Sums of squares for the gap of an isotropic spin-½ ladder with an exact ground state

On an infinite chain with the rung singlet |s⟩ and the rung triplets |+⟩, |0⟩, |−⟩, Ω has amplitudes ⋯A(s₁)A(s₂)⋯, where
A(s) = [[2,0], [0,2]]
A(+) = [[0,2], [0,0]]
A(0) = [[1,0], [0,−1]]
A(−) = [[0,0], [−1,0]]
In H = Σhᵢ, each h projects 2 adjacent sites on the kernel of their density matrix in Ω. Bound the bulk gap Δ.

All bounds are rounded outwards (lower ones down, upper ones up). The percentage width comes from the printed bounds, as does the percentage after “at least”, which is rounded down.

The entries of A(s₁)A(s₂) give the 2-site states that occur in Ω:
(1,1): 4|ss⟩ + 2|s0⟩ − 2|+−⟩ + 2|0s⟩ + |00⟩
(1,2): 4|s+⟩ + 4|+s⟩ − 2|+0⟩ + 2|0+⟩
(2,1): −2|s−⟩ + |0−⟩ − 2|−s⟩ − |−0⟩
(2,2): 4|ss⟩ − 2|s0⟩ − 2|0s⟩ + |00⟩ − 2|−+⟩
They span 4 of 16 dimensions. Products of length 1 span all 2×2 matrices and 2 sites have exactly 4 zero-energy states. So on any longer stretch those differ only by their end indices, and Ω is the infinite chain's only one. The range of h, split into the parts P that it does not mix, is the orthogonal complement, spanned by these orthogonal vectors (squared norms in brackets):
P₁: φ₁ = |++⟩ (1)
P₂: φ₂ = |−−⟩ (1)
P₃: φ₃ = |s0⟩ − |0s⟩ (2); φ₄ = |+−⟩ + 2|00⟩ + |−+⟩ (6); φ₅ = |s0⟩ + 2|+−⟩ + |0s⟩ − 2|−+⟩ (10); φ₆ = 3|ss⟩ + 4|+−⟩ − 4|00⟩ + 4|−+⟩ (57)
P₄: φ₇ = |s+⟩ − |+s⟩ (2); φ₈ = |+0⟩ + |0+⟩ (2); φ₉ = |s+⟩ + |+s⟩ + 2|+0⟩ − 2|0+⟩ (10)
P₅: φ₁₀ = |s−⟩ − |−s⟩ (2); φ₁₁ = |0−⟩ + |−0⟩ (2); φ₁₂ = |s−⟩ + 2|0−⟩ + |−s⟩ − 2|−0⟩ (10)

The transfer map E(X) = ΣA(s)XA(s)ᵀ is [[5,4], [1,5]] on X₁₁,X₂₂ and 3 on X₁₂ (likewise transposed). From (x − 3)³(x − 7) = 0 its top eigenvalue is λ = 7, with left eigenvector L = diag(1, 2) and right R = diag(2, 1). The next in modulus is 3, so the correlation length is 1.18.

Upper bound. Superpose, with phases zˣ = e^(ikx), the states in which site x has B in place of A, where B(s) = 2e₁₂, B(+) = 0, B(0) = e₁₂, B(−) = −e₂₂ in matrix units eᵢⱼ. A term of H feels only the copies with B under it, and each φ with N ≠ 0 contributes:
φ | N = ⟨φ|BA + zAB⟩ | tr(N†LNR)/‖φ‖²
φ₂ | e₂₁ | 4
φ₃ | −4e₁₂ | 8
φ₄ | −2e₁₂ | 2/3
φ₆ | 16e₁₂ | 256/57
φ₁₀ | −2e₁₁ + 2e₂₂ | 8
φ₁₁ | −e₁₁ + e₂₂ | 2
φ₁₂ | −4e₁₁ − 4e₂₂ | 32/5
The sum 3188/95, over λ²tr(LR) = 196, is the energy per site: 797/4655 at k = 0. Copies 0,1,2,3 sites apart overlap by 1/4, 3/28, 9/196, 27/1372, and the Fourier sum of all overlaps is the squared norm per site, 5/8. So Δ ≤ 0.274. The single mode Σₓe^(ikx)(Oₓ − ⟨O⟩)Ω with O = |s⟩⟨+| and k = 0 gives 94/285. Optimizing B on 1, 2, 3, 4 sites (12, 48, 192, 768 parameters, 4 s) gives Δ ≤ 0.273, 0.271, 0.270, 0.270 at k = 0.

A short certificate, checked exactly, is M = {h₁,h₂} + ΣᵢΣ_P aᵢ(P) Pᵢ ≥ 0, where h = ΣP:
P | a₁, a₂ | 1 − Σa
P₁, P₂ | 1/2, 73/190 | 11/95
P₃, P₄, P₅ | 42/95, 42/95 | 11/95
The anticommutators have total weight 1 at distance 1, as in H², and farther terms commute and have products ≥ 0. So the translates of M add up to at most H² − (11/95)H, and Δ ≥ 11/95.

Lower bounds. Let εₘ be the least nonzero level of m consecutive terms with open ends. Terms more than 1 apart commute, so their products are ≥ 0, and ‖h‖ ≤ 1. Squaring the block and adding its translates, as Knabe did, then gives Δ ≥ (mεₘ − 1)/(m − 1). Gosset and Mozgunov's weights j(m + 1 − j) on the terms give (25/21)(ε₄ − 1/5) at m = 4. More flexibly, a semidefinite program makes Σᵢⱼhᵢhⱼ/(m − |i − j|) − γΣhᵢ/m + Y⊗1 − 1⊗Y ≥ 0 on the block, where Y acts on the excited states of m − 1 terms, within each class of strings that they connect. Over all translates Y cancels and only distant products are missing, so H² ≥ γH and Δ ≥ γ.
m | largest matrix | εₘ ≥ | Knabe | Gosset–Mozgunov | unknowns in Y | γ | seconds
2 | 20 | 53/95 | 11/95 | 11/95 | 24 | 0.198 | 0.04
3 | 70 | 0.4080 | 0.112 | 3/20 | 425 | 0.240 | 0.3
4 | 252 | 0.3458 | 0.127 | 0.173 | 6312 | 0.259 | 50

What mattered at m = 3. Each version of that inequality is limited by a worst block state (uncertified), whose products at distance 0, 1, … add up to about the best γ, in units of its energy. With Y = 0 it has 25, 50, 25% of its energy on successive terms, whereas Y forces equal shares.
version | % of its energy in the leading parts of h | products by distance | γ
Y = 0 | P₃: 61, P₄: 19, P₅: 19, the rest: 1 | 1.000, −0.888, 0.002 | 0.113
no products beyond distance 1 | P₃: 54, P₄: 22, P₅: 22, P₁: 1, the rest: 1 | 1.000, −0.794 | 0.206
full | P₃: 48, P₄: 24, P₅: 24, P₁: 2, the rest: 2 | 1.000, −0.770, 0.011 | 0.240
The best trial state puts 3, 3, 43, 26, 26% (100% in all before rounding) of its energy in P₁, P₂, P₃, P₄, P₅ (averaged over 3 degenerate ones).

So 0.259 ≤ Δ ≤ 0.270, a width of 4.1% of the upper bound. The level ε₄ exceeds Δ by at least 28%. A ring of 7 sites has gap 0.276 (uncertified), but these bounds are for the infinite chain.